Four neutrons in the 0f7/2 shell with pairing and a quadrupole force: bounds on the ground state

Four neutrons occupy one j = 7/2 orbit, a finite basis of 8 states, as in the simplest model of ⁴⁴Ca on a ⁴⁰Ca core. In MeV,
H = −2 n₀ − 0.47 n₂ + 0.33 n₄ + 0.33 n₆,
where n_J counts the pairs of angular momentum J = 0, 2, …, 6. The pair energies are those of a quadrupole–quadrupole attraction, rounded, with a further 1 MeV of attraction for J = 0. Bound E, the lowest of the eight levels with any total spin I.

Bounds are rounded outwards (lower ones down, upper ones up). The percentage comes from the printed numbers.

⟨H⟩ depends only on the mean n_J ≥ 0, so minimizing it under any conditions that every state obeys bounds E from below. There are 4·3/2 = 6 pairs, so E ≥ 6·(−2) = −12. That minimum has n₀ = 6.

The square of the rank-k multipole operator (k = 1, …, 7) can't be negative. Recoupled into pairs, it is G_k = 4 + 2 Σ R_k(J) n_J ≥ 0, with R_k(J) = −8{7/2 7/2 J; 7/2 7/2 k} (a 6j symbol). With v particles unpaired (the seniority), the quasi-spin Casimir gives n₀ = (4 − v)(6 − v)/16. The levels divide into 1 with v = 0, 3 with v = 2 and 4 with v = 4, so n₀ ≤ 3/2.

Of these 8 inequalities the minimum violates five. Each step imposes the violated one that raises the bound most. Only the closest runners-up are named, and bounds come from the unrounded minima.
1. G₇ = 4 − (12870 n₀ + 6006 n₂ + 910 n₄ + 30 n₆)/6435 is −8 there. Imposing G₇ ≥ 0 gives E ≥ −2.659, at n₀ ≈ 1.99 and n₆ ≈ 4.01. In its place, G₁ (which was −8.0) would give −5.010, n₀ ≤ 3/2 would give −5.115 and G₃ (which was −8.0) would give −5.574.
2. G₃ = 4 − (462 n₀ + 22 n₂ − 202 n₄ + 238 n₆)/231 is −4.11 there. Imposing G₃ ≥ 0 gives E ≥ −2.326, at n₀ ≈ 1.85, n₄ ≈ 2.09 and n₆ ≈ 2.07. In its place, n₀ ≤ 3/2 would give −2.359 and G₅ (which was −0.97) would give −2.528.
3. G₅ = 4 − (6006 n₀ − 3146 n₂ + 2678 n₄ + 742 n₆)/3003 is −2.1 there. Imposing G₅ ≥ 0 gives E ≥ −2.1817, at n₀ = 3/2, n₂ = 5/6, n₄ = 3/2 and n₆ = 13/6. In its place, n₀ ≤ 3/2 would give −2.1817.
Now all 8 hold. The linear program's multipliers give a certificate, in which no term after the first is negative in this sector. Using Σ n_J = 6,
H = −1309/600 + (3027/2860) G₇ + (7879/79200) G₃ + (2599/37440) G₅ ≥ −1309/600.
Leaving out one group at a time, the linear program falls to −5.115 without the odd-rank G_k, and can spare seniority or the even-rank G_k.

Trial states in this sector bound E from above. The best vector in 8 determinants (5 ms), with n_J ≈ 1.50, 0.83, 1.50, 2.17, gives E ≤ −2.1816. (The state of seniority 0 does as well, to three decimals.) Before rounding, the best vector is within 10⁻⁶ MeV of the linear program (<1 ms), so −2.1817 ≤ E ≤ −2.1816 MeV. The sum rule alone fell short by 350% of the 2.8052 MeV of binding below 0.6236, the mean energy of all states.

At fixed I, Σ J(J + 1) n_J is fixed too, and each spin gets its own lower bound and upper bound.
I | levels | linear program | E ≤
0 | 1 | −2.19 | −2.18
2 | 2 | −1.36 | −0.65
4 | 2 | −0.91 | 0.12
5 | 1 | −0.16 | 1.07
6 | 1 | −0.21 | 0.15
8 | 1 | 1.06 | 1.60
The ground state lies at or below −2.18. Run on all 6 possible spins, the linear program proves that it has I = 0, the least bound among the rest being −1.36 at I = 2.